Exactly solvable pieces for the SU(3) Heisenberg model on the Shastry–Sutherland lattice with the diagonals of its squares, J = (1, 1, 1)

SU(3) spins, each with three colours, sit on the infinite Shastry–Sutherland lattice with the diagonals of its squares. Its 2D cell has four sites (A1 to A4), and A3(0,−1) is A3 shifted by (0,−1) cells. Each cell's 14 bonds form three symmetry classes:
class 1, J₁ = 1: A1–A3, A1–A3(0,−1), A1–A4, A1–A4(−1,0), A2–A3, A2–A3(1,0), A2–A4, A2–A4(0,1) (making a connected net)
class 2, J₂ = 1: A1–A2(−1,0), A3–A4(0,1) (making dimers)
class 3, J₃ = 1: A1–A2, A1–A2(−1,−1), A3–A4, A3–A4(−1,1) (diagonals, making chains)
H = Σ J Pᵢⱼ counts each bond once, and Pᵢⱼ swaps two sites' colours. Bound the ground-state energy per site, e.

Decimal bounds are rounded outwards (lower ones down, upper ones up). Gaps and percentages come from the printed numbers.

Let pₖ be the mean of ⟨P⟩ over class k. The classes have 2, 1/2 and 1 bonds per site, so e = 2p₁ + (1/2)p₂ + p₃. An operator inequality on a small piece, averaged over its symmetry copies, constrains p₁, p₂ and p₃ in any state. Minimizing e under such constraints gives a lower bound. A piece's sites are numbered as listed. The sum C of all swaps within a set equals Σ (column − row) over the boxes of its Young diagram, which has at most three rows, and subsets' diagrams combine by the Littlewood–Richardson rule. Diagrams are given by row lengths, in the order of the C terms.

Single bonds allow −1 ≤ p₁, p₂, p₃ ≤ 1, so e ≥ −7/2, with the optimum p = (−1, −1, −1).

Stars.
(a) On the seven-arm star {A1, A2, A3, A4, A2(−1,0), A3(0,−1), A4(−1,0), A2(−1,−1)}, P₁₂+P₁₃+P₁₄+P₁₅+P₁₆+P₁₇+P₁₈ = C(1…8) − C(2…8) has minimum −2, at [4,3,1] [4,3] (C = 4, 6), [5,2,1] [5,2] (C = 7, 9) and [6,1,1] [6,1] (C = 12, 14), and next −1. Its bonds 1–3, 1–4, 1–6, 1–7 (class 1), 1–5 (class 2) and 1–2, 1–8 (class 3) give 4p₁ + p₂ + 2p₃ ≥ −2, which the last optimum's −7 violates.
By (a), e = (1/2)(4p₁ + p₂ + 2p₃) ≥ −1, now at p = (−1/2, 0, 0).

Simplices.
(b) On the tetrahedron {A1, A2, A3, A4}, P₁₂+P₁₃+P₁₄+P₂₃+P₂₄+P₃₄ = C(1…4) has minimum −2, at [2,1,1], and next 0, at [2,2]. Its bonds 1–3, 1–4, 2–3, 2–4 (class 1) and 1–2, 3–4 (class 3) give 4p₁ + 2p₃ ≥ −2, which the last optimum's −2 just meets.
They gain nothing, as p = (−1/2, 0, 0) still satisfies both inequalities kept for these pieces. The other is 2p₁ + p₂ ≥ −3, from equal weights on the triangle {A1, A3, A2(−1,0)}.

Complete multipartite pieces.
(c) On the square {A1, A2, A3, A4} (opposite corners first), P₁₃+P₁₄+P₂₃+P₂₄ = C(1…4) − C(3,4) − C(1,2) has minimum −2, at [2,1,1] [2] [1,1] (C = −2, 1, −1) and [2,2] [2] [2] (C = 0, 1, 1), up to swapping like groups of sites, and next 0, for example at [2,1,1] [1,1] [1,1] (C = −2, −1, −1). Its four bonds of class 1 give 4p₁ ≥ −2, which the last optimum's −2 just meets.
They gain nothing, as p = (−1/2, 0, 0) still satisfies all 4 inequalities kept for these pieces. The others aren't listed here.

Pieces with weighted inner bonds gain nothing, as p = (−1/3, 0, −1/3) has the same energy and satisfies the earlier ones and all 107 inequalities kept for these pieces, which aren't listed here.

Trial states give upper bounds.
A group of n sites, antisymmetrized in n colours, has P = −1 inside. Between groups of n and m sites with s colours in common, ⟨P⟩ = s/(nm).
Colour {A1, A2(−1,0)} with 1,2, {A2, A4(0,1)} with 1,3, {A3, A1(0,1)} with 2,3, {A4, A2(0,−1)} with 1,2, {A3(0,1), A4(0,2)} with 1,3 and {A1(0,2), A3(0,2)} with 2,3, and repeat by (1,1) and (1,−2). Then p₁ = (4 × (−1) + 19 × 1/4 + 1/2)/24 = 5/96, p₂ = (2 × (−1) + 4 × 1/4)/6 = −1/6 and p₃ = (11 × 1/4 + 1/2)/12 = 13/48, so e ≤ 7/24 < 0.2917.
Colour {A1, A3, A4} with 1,2,3, {A2, A1(1,0), A3(1,0)} with 1,2,3, {A1(0,1), A4(0,1), A2(−1,1)} with 1,2,3 and {A2(0,1), A3(0,1), A4(0,2)} with 1,2,3, and repeat by (1,1) and (1,−2). Then p₁ = (7 × (−1) + 17 × 1/3)/24 = −1/18, p₂ = (3 × (−1) + 3 × 1/3)/6 = −1/3 and p₃ = (−1 + 11 × 1/3)/12 = 2/9, so e ≤ −1/18 < −0.0555.
Random colours have e = 7/6, and the second state gains 11/9 on that.

Each row keeps the pieces above it, except in the last column. Gaps run from the exact fractions above to the −1/18 of the second state, relative to that gain.
pieces added | inequalities kept for these pieces (the strongest for each left side) | e ≥ | gap | e ≥ from these and single bonds
single bonds | 6 | −3.5000 | 282% | −3.5000
stars | 16 | −1.0000 | 77% | −1.0000
simplices | 2 | −1.0000 | 77% | −1.5000
complete multipartite pieces | 4 | −1.0000 | 77% | −1.7500
pieces with weighted inner bonds | 107 | −1.0000 | 77% | −1.3334
The last column also rests on:
  2p₁ + 2p₃ ≥ −2, from equal weights on the square {A1, A3, A2, A4} (opposite corners first)
  2p₁ + p₂ + p₃ ≥ −2, from equal weights on the square {A1, A3, A2, A2(−1,0)} (opposite corners first)
  5p₁ + p₂ + 2p₃ ≥ −3, from weights 1 (1–2, 1–3, 1–4, 1–5, 2–3, 2–4, 2–5, 4–5) on the 5-site piece {A1, A3, A2(−1,0), A2, A4}
  7p₁ + 2p₂ + 4p₃ ≥ −5, from weights 2 (1–3, 1–4, 1–5, 2–3, 2–4, 2–5) and 1 (1–2) on the 5-site piece {A1, A3, A2, A4, A2(−1,0)}
  for simplices, e = (1/2)p₂ + (1/2)(4p₁ + 2p₃) ≥ −1/2 − 1 = −3/2
  for complete multipartite pieces, e = (1/8)(4p₁) + (1/4)(2p₁ + 2p₃) + (1/2)(2p₁ + p₂ + p₃) ≥ −1/4 − 1/2 − 1 = −7/4
  for pieces with weighted inner bonds, e = (1/6)(5p₁ + p₂ + 2p₃) + (1/6)(7p₁ + 2p₂ + 4p₃) ≥ −1/2 − 5/6 = −4/3
Of the inequalities kept in all rows together, 121 aren't printed above, as no bound in the table needs them.

So −1.0000 ≤ e ≤ −0.0555. With e ≤ −1/18, single bonds and the lettered inequalities force −0.500 ≤ p₁ ≤ 0.723.

With unweighted pieces alone, the bound depends on the number of colours as follows:
colours | inequalities that decide | e ≥
2 | p₂ + 2p₃ ≥ −1 (three-arm star); 2p₁ + p₂ ≥ 0 (triangle); 2p₁ + p₃ ≥ 0 (triangle) | −1/6
3 | 4p₁ + p₂ + 2p₃ ≥ −2 (seven-arm star) | −1
4 | 4p₁ + p₂ + 2p₃ ≥ −3 (seven-arm star) | −3/2
5 | 4p₁ + p₂ + 2p₃ ≥ −4 (seven-arm star) | −2
6 | 4p₁ + p₂ + 2p₃ ≥ −5 (seven-arm star) | −5/2
8 | p₁ ≥ −1 (bond); p₂ ≥ −1 (bond); p₃ ≥ −1 (bond) | −7/2